Testing eleven moments of four fermion modes

The c are fermion operators, and n = c†c. Does any state have these means?
  (a) ⟨n₁⟩ = 0.44, ⟨n₂⟩ = 0.54, ⟨n₄⟩ = 0.76, ⟨n₁n₂⟩ = 0.04, ⟨n₂n₃⟩ = 0.36, ⟨n₃n₄⟩ = 0.56, ⟨c†₂c₄⟩ = −0.44, ⟨n₁c†₂c₃⟩ = 0.06, ⟨n₁c†₃c₄⟩ = 0.08, ⟨n₂c†₃c₄⟩ = 0.32, ⟨n₃c†₂c₄⟩ = −0.36
  (b) ⟨n₁⟩ = 0.95, ⟨n₂⟩ = 0.4, ⟨n₄⟩ = 0.95, ⟨n₁n₂⟩ = 0.25, ⟨n₂n₃⟩ = 0.15, ⟨n₃n₄⟩ = 0.4, ⟨c†₂c₄⟩ = 0.05, ⟨n₁c†₂c₃⟩ = 0.35, ⟨n₁c†₃c₄⟩ = 0.15, ⟨n₂c†₃c₄⟩ = −0.3, ⟨n₃c†₂c₄⟩ = 0.1
  (c) ⟨n₁⟩ = 0.85, ⟨n₂⟩ = 0.15, ⟨n₄⟩ = 0.7, ⟨n₁n₂⟩ = 0.15, ⟨n₂n₃⟩ = 0.05, ⟨n₃n₄⟩ = 0.15, ⟨c†₂c₄⟩ = 0.45, ⟨n₁c†₂c₃⟩ = 0.1, ⟨n₁c†₃c₄⟩ = 0, ⟨n₂c†₃c₄⟩ = 0.25, ⟨n₃c†₂c₄⟩ = 0.35
  (d) ⟨n₁⟩ = 0.3, ⟨n₂⟩ = 0.7, ⟨n₄⟩ = 0.5, ⟨n₁n₂⟩ = 0, ⟨n₂n₃⟩ = 0.4, ⟨n₃n₄⟩ = 0, ⟨c†₂c₄⟩ = 0, ⟨n₁c†₂c₃⟩ = −0.2, ⟨n₁c†₃c₄⟩ = 0.3, ⟨n₂c†₃c₄⟩ = −0.2, ⟨n₃c†₂c₄⟩ = −0.2

(a) For A = x₁·n₁ + x₂·n₂ + x₃·c†₃c₂ + x₄·c†₃c₄ with real x, every state has ⟨A†A⟩ = xᵀMx ≥ 0 (the G condition). Here Mᵢⱼ is the real part of ⟨Oᵢ†Oⱼ⟩, for the operators O in A. The given means are real, so the adjoint of each operator has the same mean:
  M₁₁ = ⟨n₁⟩; M₁₂ = ⟨n₁n₂⟩; M₁₃ = ⟨n₁c†₂c₃⟩; M₁₄ = ⟨n₁c†₃c₄⟩
  M₂₂ = ⟨n₂⟩; M₂₃ = 0; M₂₄ = ⟨n₂c†₃c₄⟩
  M₃₃ = ⟨n₂⟩ − ⟨n₂n₃⟩; M₃₄ = ⟨c†₂c₄⟩ − ⟨n₃c†₂c₄⟩
  M₄₄ = ⟨n₄⟩ − ⟨n₃n₄⟩
With the given numbers, M = [[0.44, 0.04, 0.06, 0.08], [0.04, 0.54, 0, 0.32], [0.06, 0, 0.18, −0.08], [0.08, 0.32, −0.08, 0.2]]. No principal 2 × 2 minor is negative. Completing squares,
  50xᵀMx = (1/9)(3x₁ + 9x₃ − 4x₄)² + (1/27)(2x₁ + 27x₂ + 16x₄)² + (1/15201)(563x₁ + 112x₄)² − (10562/5067)x₄².

The squared forms are independent, so a negative coefficient makes xᵀMx negative for some x, and no state has these means. For example, A = n₂ − c†₃c₂ − 2c†₃c₄ demands 2⟨n₂⟩ + 4⟨n₄⟩ + 4⟨c†₂c₄⟩ − ⟨n₂n₃⟩ − 4⟨n₃n₄⟩ − 4⟨n₂c†₃c₄⟩ − 4⟨n₃c†₂c₄⟩ ≥ 0, but 2·0.54 + 4·0.76 + 4·(−0.44) − 0.36 − 4·0.56 − 4·0.32 − 4·(−0.36) = −0.08.

(b) With the given numbers, M = [[0.95, 0.25, 0.35, 0.15], [0.25, 0.4, 0, −0.3], [0.35, 0, 0.25, −0.05], [0.15, −0.3, −0.05, 0.55]]. Completing squares,
  20xᵀMx = (1/5)(7x₁ + 5x₃ − x₄)² + (1/8)(5x₁ + 8x₂ − 6x₄)² + (1/2520)(163x₁ + 126x₄)² − (563/126)x₁².

No state has these means: A = n₁ − n₂ − c†₃c₂ − c†₃c₄ demands ⟨n₁⟩ + 2⟨n₂⟩ + ⟨n₄⟩ + 2⟨c†₂c₄⟩ − 2⟨n₁n₂⟩ − ⟨n₂n₃⟩ − ⟨n₃n₄⟩ − 2⟨n₁c†₂c₃⟩ − 2⟨n₁c†₃c₄⟩ + 2⟨n₂c†₃c₄⟩ − 2⟨n₃c†₂c₄⟩ ≥ 0, but 0.95 + 2·0.4 + 0.95 + 2·0.05 − 2·0.25 − 0.15 − 0.4 − 2·0.35 − 2·0.15 + 2·(−0.3) − 2·0.1 = −0.05.

(c) With the given numbers, M = [[0.85, 0.15, 0.1, 0], [0.15, 0.15, 0, 0.25], [0.1, 0, 0.1, 0.1], [0, 0.25, 0.1, 0.55]]. Completing squares,
  20xᵀMx = 2(x₁ + x₃ + x₄)² + (1/3)(3x₁ + 3x₂ + 5x₄)² + (1/6)(−21x₁ + 2x₄)² − (123/2)x₁².

No state has these means: A = n₁ − 3n₂ − 2c†₃c₂ + 2c†₃c₄ demands ⟨n₁⟩ + 13⟨n₂⟩ + 4⟨n₄⟩ − 8⟨c†₂c₄⟩ − 6⟨n₁n₂⟩ − 4⟨n₂n₃⟩ − 4⟨n₃n₄⟩ − 4⟨n₁c†₂c₃⟩ + 4⟨n₁c†₃c₄⟩ − 12⟨n₂c†₃c₄⟩ + 8⟨n₃c†₂c₄⟩ ≥ 0, but 0.85 + 13·0.15 + 4·0.7 − 8·0.45 − 6·0.15 − 4·0.05 − 4·0.15 − 4·0.1 − 12·0.25 + 8·0.35 = −0.3.

(d) With the given numbers, M = [[0.3, 0, −0.2, 0.3], [0, 0.7, 0, −0.2], [−0.2, 0, 0.3, 0.2], [0.3, −0.2, 0.2, 0.5]]. Completing squares,
  10xᵀMx = (1/7)(7x₂ − 2x₄)² + (1/3)(3x₁ − 2x₃ + 3x₄)² + (1/15)(5x₃ + 12x₄)² − (286/35)x₄².

No state has these means: A = n₁ + c†₃c₂ − c†₃c₄ demands ⟨n₁⟩ + ⟨n₂⟩ + ⟨n₄⟩ − 2⟨c†₂c₄⟩ − ⟨n₂n₃⟩ − ⟨n₃n₄⟩ + 2⟨n₁c†₂c₃⟩ − 2⟨n₁c†₃c₄⟩ + 2⟨n₃c†₂c₄⟩ ≥ 0, but 0.3 + 0.7 + 0.5 − 0.4 + 2·(−0.2) − 2·0.3 + 2·(−0.2) = −0.3.